Bounds on the inversion barrier of chloramine

NH₂Cl has the mirror plane yz, with z pointing from N to Cl and the NH₂ bisector tilted by ω from −z towards +y. The geometries, and the symmetries whose lowest states are wanted, are (each labelled in its own group):
ω | N–H | N–Cl | ∠HNH | state | configuration
0° | 1.01 Å | 1.70 Å | 125° | ¹A₁ in C₂v | 5a₁² 6a₁² 2b₁² 7a₁² 2b₂² 3b₁² 3b₂²
20° | 1.01 Å | 1.70 Å | 122° | ¹A′ in Cs | 6a′² 7a′² 2a″² 8a′² 9a′² 3a″² 10a′²
67° | 1.02 Å | 1.77 Å | 105° | ¹A′ in Cs | 6a′² 7a′² 2a″² 8a′² 9a′² 3a″² 10a′²

At each geometry Ĥ is the Coulomb Hamiltonian of 14 electrons (12 more are frozen) in 10 orbitals: the highest occupied orbitals of restricted Hartree–Fock in cc-pVTZ, and the virtual combinations that complete the STO-3G space by largest overlap. Its rounded integrals define a finite-basis problem, not the continuum one. Bound the energy differences, in mEh, from k Lanczos steps on each Hartree–Fock (HF) determinant. Bounds are rounded outwards. Widths are taken from the printed bounds; other table entries, intermediate steps and diagnostics use unrounded values.

As exceptions, Ritz differences, bounds on differences and percentages based on them come from bounds that are already rounded. The percentage after “at least” is rounded down.

Count each spectrum from its own HF energy (−515.108 Eh at 67°), so that the first Lanczos element is a₁ = 0. Later diagonal elements are a_k, and off-diagonal ones b_k. β is the second level rounded down, proved by an untimed Cholesky factorization of the whole matrix with its lowest state lifted. Percentages are the largest uncertified weights of excitations.
ω | HF energy | states | second level | β | largest part of b₁² | b₁ | a₂ | b₂
0° | 14.27729 | 1338 | 82% 3b₂² → 8a₁² | 474 | 13% 2b₁² → 4b₁² | 348.39 | 2043.70 | 672.19
20° | 11.55347 | 2528 | 92% 10a′ → 11a′ | 206 | 12% 2a″² → 4a″² | 349.97 | 2037.88 | 674.70
67° | 0 | 2528 | 91% 10a′ → 11a′ | 213 | 12% 2a″² → 4a″² | 361.81 | 1949.08 | 706.00

The lowest Ritz value U is an upper bound, and Temple's U − σ²/(β − U) a lower one. Lehmann's, the best from the same moments, is the lowest level after adding the diagonal element that makes β an eigenvalue. Take k = 2. At 67°, U = 1949.08/2 − √(1949.08²/4 + 361.81²) ≈ −65.00, with the residual σ = 706.00×65.00/√(361.81² + 65.00²) = 124.84, so Temple gives −65.00 − 124.84²/278.00 ≈ −121.1. Lehmann's extra element is 213 + 706.00²/(1949.08 − 213 + 361.81²/213) = 425.0, which gives −114.8. At 0°, U = 2043.70/2 − √(2043.70²/4 + 348.39²) ≈ −57.76, with the residual σ = 672.19×57.76/√(348.39² + 57.76²) = 109.94, so Temple gives −57.76 − 109.94²/531.76 ≈ −80.5. Lehmann's extra element is 474 + 672.19²/(2043.70 − 474 + 348.39²/474) = 721.5, which gives −78.0.

To enclose the difference between 0° and 67° (uncertified, 24.01), start from that of the HF energies, add a bound on the first one's correlation energy, and subtract the opposite bound on the second's. The correlation energies shown use Lehmann's bound:
k | ms | correlation, 67° | correlation, 0° | Ritz difference (no bound) | Temple | Lehmann | width/difference
1 | 8 | [−614.6, 0] | [−256.1, 0] | 14.3 | [−241.9, 628.9] | [−241.9, 628.9] | 36
2 | 17 | [−114.8, −64.9] | [−78.0, −57.7] | 21.5 | [−1.4, 77.7] | [1.1, 71.4] | 2.9
3 | 25 | [−82.1, −71.2] | [−66.5, −62.2] | 23.28 | [17.4, 37.8] | [18.9, 34.2] | 0.64
4 | 33 | [−75.7, −73.0] | [−64.47, −63.52] | 23.76 | [22.36, 27.66] | [22.80, 26.46] | 0.15
6 | 50 | [−73.76, −73.53] | [−63.895, −63.831] | 23.98 | [23.871, 24.317] | [23.912, 24.207] | 0.012
8 | 66 | [−73.614, −73.580] | [−63.868, −63.858] | 24.00 | [23.977, 24.069] | [23.989, 24.034] | 0.0019

Against the uncertified −73.59 and −63.864, the printed upper bounds at k = 4 are off by 0.59 and 0.344, which cancel to 0.246 in their difference. In the enclosure they add, along with Lehmann's 2.11 and 0.606, to 3.65 before its own rounding. The first row to prove that 0° lies above 67° is k = 2. Correlation within this space raises the difference by at least 68%.

ω | largest weights (uncertified) | correlation, k = 8 | above 67° | kJ/mol | CCSD(T), kJ/mol
0° | 96% RHF | [−63.868, −63.858] | [23.989, 24.034] | [62.98, 63.11] | 47.3
20° | 96% RHF | [−64.694, −64.668] | [20.439, 20.500] | [53.66, 53.83] | 40.3
67° | 95% RHF | [−73.614, −73.580] | 0 | 0 | 0

No other symmetry of the same spin in this space falls below these bounds. So in this model any path from 67° through the 0° geometry climbs at least 62.98 kJ/mol; other paths are not bounded. The last column, uncertified, correlates the valence electrons in all of cc-pVTZ. It puts 0° 25% below the middle of its interval, an effect of the small space that the bounds do not cover.